Temple–Kato bounds from the top down for a quartic single well

(a) A particle on the line has H = −d²/dx² + V with V = x⁴/10 + x³/20 (ħ²/2m = 1). E₀ < E₁ < … are its levels. Starting from a crude lower bound on E₂, enclose E₁ and then E₀.
(b) As in (a), with V = x⁴/5 + x³/20.
(c) As in (a), with V = 2x⁴ + x³/20.

Bounds are rounded outwards (lower ones down, upper ones up), and energy variances are rounded up. Gaps and percentages come from the rounded numbers as printed.

(a) The harmonic potential V₀ = 16x²/25 + 24x/125 has levels eₙ = (4/5)(2n + 1) − 9/625. Since
  V − V₀ + 28/25 = (1/10)(x² + x/4 − 13/4)² + (3/800)(x − 59/15)² + 43/7500 ≥ 0
min–max gives E₂ ≥ 2491/625 − 28/25 = 1791/625 > 14/5.

Write η for a state's mean energy and σ² for its variance. For χ = xφ with φ = e^(−5x²/12), (H − 2)χ = (x⁵/10 + x⁴/20 − 25x³/36 + x/2)φ. Averaging over the normalized φ², x is Gaussian with mean 0 and variance 3/5, so ⟨x²⟩ = 3/5, ⟨x⁴⟩ = 27/25, ⟨x⁵⟩ = 0, ⟨x⁶⟩ = 81/25, ⟨x⁷⟩ = 0, ⟨x⁸⟩ = 1701/125, ⟨x⁹⟩ = 0 and ⟨x¹⁰⟩ = 45927/625. Then
  ‖χ‖² = ⟨x²⟩ = 3/5
  (χ, (H − 2)χ) = ⟨x⁶/10 + x⁵/20 − 25x⁴/36 + x²/2⟩ = 81/250 − 3/4 + 3/10 = −63/500
  ‖(H − 2)χ‖² = ⟨x¹⁰/100 + x⁹/100 − 491x⁸/3600 − 5x⁷/72 + 3773x⁶/6480 + x⁵/20 − 25x⁴/36 + x²/4⟩ = 45927/62500 − 92799/50000 + 3773/2000 − 3/4 + 3/20 = 20669/125000
so η₁ = 2 + (−63/500)/(3/5) = 179/100 and σ₁² = (20669/125000)/(3/5) − (21/100)² < 0.232. As (H − E₁)(H − 14/5) ≥ 0, E₁ ≥ 179/100 − 0.232/(14/5 − 179/100) = 15759/10100 > 1.560.

Now E₁ ≥ 31/20 serves in Temple's inequality for the lowest level. For ψ = φ = e^(−3x²/8), (H − 1)ψ = (x⁴/10 + x³/20 − 9x²/16 − 1/4)φ. Averaging over the normalized φ², x is Gaussian with mean 0 and variance 2/3, so ⟨x²⟩ = 2/3, ⟨x³⟩ = 0, ⟨x⁴⟩ = 4/3, ⟨x⁵⟩ = 0, ⟨x⁶⟩ = 40/9, ⟨x⁷⟩ = 0 and ⟨x⁸⟩ = 560/27. Then
  (ψ, (H − 1)ψ) = ⟨x⁴/10 + x³/20 − 9x²/16 − 1/4⟩ = 2/15 − 3/8 − 1/4 = −59/120
  ‖(H − 1)ψ‖² = ⟨x⁸/100 + x⁷/100 − 11x⁶/100 − 9x⁵/160 + 341x⁴/1280 − x³/40 + 9x²/32 + 1/16⟩ = 28/135 − 22/45 + 341/960 + 3/16 + 1/16 = 2797/8640
so η = 1 − 59/120 = 61/120 and σ² = 2797/8640 − (59/120)² < 0.082. Thus E₀ ≥ 61/120 − 0.082/(31/20 − 61/120) = 32221/75000 > 0.429.

Since E₀ ≤ 61/120, also (H − 61/120)(H − E₁) ≥ 0, and χ gives Kato's E₁ ≤ 179/100 + 0.232/(179/100 − 61/120) < 1.972.

So 0.429 ≤ E₀ ≤ 0.509, a gap of 16% of the zero-point energy (0.485). Numerically (uncertified) E₀ ≈ 0.4848. On the same scale the lower bound misses it by 12%, and the upper by 5.0%. The interval 1.560 ≤ E₁ ≤ 1.972, around the numerical 1.7453, is 33% of the numerical spacing.

(b) The harmonic potential V₀ = x² + x/5 has levels eₙ = (2n + 1) − 1/100. Since
  V − V₀ + 7/5 = x⁴/5 + x³/20 − x² − x/5 + 7/5 = (1/5)(x² + x/8 − 31/12)² + (29/960)(x − 34/29)² + 31/1305 ≥ 0
min–max gives E₂ ≥ 499/100 − 7/5 = 359/100 > 7/2.

For χ = xφ with φ = e^(−x²/2), (H − 2)χ = (x⁵/5 + x⁴/20 − x³ + x)φ. Averaging over the normalized φ², x is Gaussian with mean 0 and variance 1/2, so ⟨x²⟩ = 1/2, ⟨x⁴⟩ = 3/4, ⟨x⁵⟩ = 0, ⟨x⁶⟩ = 15/8, ⟨x⁷⟩ = 0, ⟨x⁸⟩ = 105/16, ⟨x⁹⟩ = 0 and ⟨x¹⁰⟩ = 945/32. Then
  ‖χ‖² = ⟨x²⟩ = 1/2
  (χ, (H − 2)χ) = ⟨x⁶/5 + x⁵/20 − x⁴ + x²⟩ = 3/8 − 3/4 + 1/2 = 1/8
  ‖(H − 2)χ‖² = ⟨x¹⁰/25 + x⁹/50 − 159x⁸/400 − x⁷/10 + 7x⁶/5 + x⁵/10 − 2x⁴ + x²⟩ = 189/160 − 3339/1280 + 21/8 − 3/2 + 1/2 = 253/1280
so η₁ = 2 + (1/8)/(1/2) = 9/4 and σ₁² = (253/1280)/(1/2) − (1/4)² = 213/640. As (H − E₁)(H − 7/2) ≥ 0, E₁ ≥ 9/4 − (213/640)/(7/2 − 9/4) = 1587/800 > 1.983.

Now E₁ ≥ 31/16 serves in Temple's inequality for the lowest level. For ψ = φ = e^(−5x²/12), (H − 1)ψ = (x⁴/5 + x³/20 − 25x²/36 − 1/6)φ. Averaging over the normalized φ², x is Gaussian with mean 0 and variance 3/5, so ⟨x²⟩ = 3/5, ⟨x³⟩ = 0, ⟨x⁴⟩ = 27/25, ⟨x⁵⟩ = 0, ⟨x⁶⟩ = 81/25, ⟨x⁷⟩ = 0 and ⟨x⁸⟩ = 1701/125. Then
  (ψ, (H − 1)ψ) = ⟨x⁴/5 + x³/20 − 25x²/36 − 1/6⟩ = 27/125 − 5/12 − 1/6 = −551/1500
  ‖(H − 1)ψ‖² = ⟨x⁸/25 + x⁷/50 − 991x⁶/3600 − 5x⁵/72 + 2693x⁴/6480 − x³/60 + 25x²/108 + 1/36⟩ = 1701/3125 − 8919/10000 + 2693/6000 + 5/36 + 1/36 = 3349/12500
so η = 1 − 551/1500 = 949/1500 and σ² = 3349/12500 − (551/1500)² < 0.133. Thus E₀ ≥ 949/1500 − 0.133/(31/16 − 949/1500) > 0.530.

Since E₀ ≤ 949/1500, also (H − 949/1500)(H − E₁) ≥ 0, and χ gives Kato's E₁ ≤ 9/4 + (213/640)/(9/4 − 949/1500) < 2.456.

So 0.530 ≤ E₀ ≤ 0.633, a gap of 17% of the zero-point energy (0.617). Numerically (uncertified) E₀ ≈ 0.6172. On the same scale the lower bound misses it by 14%, and the upper by 2.6%. The interval 1.983 ≤ E₁ ≤ 2.456, around the numerical 2.2148, is 30% of the numerical spacing.

(c) The harmonic potential V₀ = 4x² has levels eₙ = 2(2n + 1). Since
  V − V₀ + 83/40 = 2x⁴ + x³/20 − 4x² + 83/40 = (x − 1)²[2(x + 81/80)² + 3/640] + (9/200)(x + 2/3)² ≥ 0
min–max gives E₂ ≥ 10 − 83/40 = 317/40 > 31/4.

For χ = xφ with φ = e^(−5x²/4), (H − 5)χ = (2x⁵ + x⁴/20 − 25x³/4 + 5x/2)φ. Averaging over the normalized φ², x is Gaussian with mean 0 and variance 1/5, so ⟨x²⟩ = 1/5, ⟨x⁴⟩ = 3/25, ⟨x⁵⟩ = 0, ⟨x⁶⟩ = 3/25, ⟨x⁷⟩ = 0, ⟨x⁸⟩ = 21/125, ⟨x⁹⟩ = 0 and ⟨x¹⁰⟩ = 189/625. Then
  ‖χ‖² = ⟨x²⟩ = 1/5
  (χ, (H − 5)χ) = ⟨2x⁶ + x⁵/20 − 25x⁴/4 + 5x²/2⟩ = 6/25 − 3/4 + 1/2 = −1/100
  ‖(H − 5)χ‖² = ⟨4x¹⁰ + x⁹/5 − 9999x⁸/400 − 5x⁷/8 + 785x⁶/16 + x⁵/4 − 125x⁴/4 + 25x²/4⟩ = 756/625 − 209979/50000 + 471/80 − 15/4 + 5/4 = 4969/12500
so η₁ = 5 + (−1/100)/(1/5) = 99/20 and σ₁² = (4969/12500)/(1/5) − (1/20)² < 1.99. As (H − E₁)(H − 31/4) ≥ 0, E₁ ≥ 99/20 − 1.99/(31/4 − 99/20) = 1187/280 > 4.239.

Now E₁ ≥ 21/5 serves in Temple's inequality for the lowest level. For ψ = φ = e^(−x²), (H − 1)ψ = (2x⁴ + x³/20 − 4x² + 1)φ. Averaging over the normalized φ², x is Gaussian with mean 0 and variance 1/4, so ⟨x²⟩ = 1/4, ⟨x³⟩ = 0, ⟨x⁴⟩ = 3/16, ⟨x⁵⟩ = 0, ⟨x⁶⟩ = 15/64, ⟨x⁷⟩ = 0 and ⟨x⁸⟩ = 105/256. Then
  (ψ, (H − 1)ψ) = ⟨2x⁴ + x³/20 − 4x² + 1⟩ = 3/8 − 1 + 1 = 3/8
  ‖(H − 1)ψ‖² = ⟨4x⁸ + x⁷/5 − 6399x⁶/400 − 2x⁵/5 + 20x⁴ + x³/10 − 8x² + 1⟩ = 105/64 − 19197/5120 + 15/4 − 2 + 1 = 3283/5120
so η = 1 + 3/8 = 11/8 and σ² = 3283/5120 − (3/8)² = 2563/5120. Thus E₀ ≥ 11/8 − (2563/5120)/(21/5 − 11/8) = 17325/14464 > 1.197.

Since E₀ ≤ 11/8, also (H − 11/8)(H − E₁) ≥ 0, and χ gives Kato's E₁ ≤ 99/20 + 1.99/(99/20 − 11/8) = 15749/2860 < 5.507.

So 1.197 ≤ E₀ ≤ 1.375, a gap of 13% of the zero-point energy. Numerically (uncertified) E₀ ≈ 1.3358. On the same scale the lower bound misses it by 10%, and the upper by 2.9%. The interval 4.239 ≤ E₁ ≤ 5.507, around the numerical 4.7870, is 37% of the numerical spacing.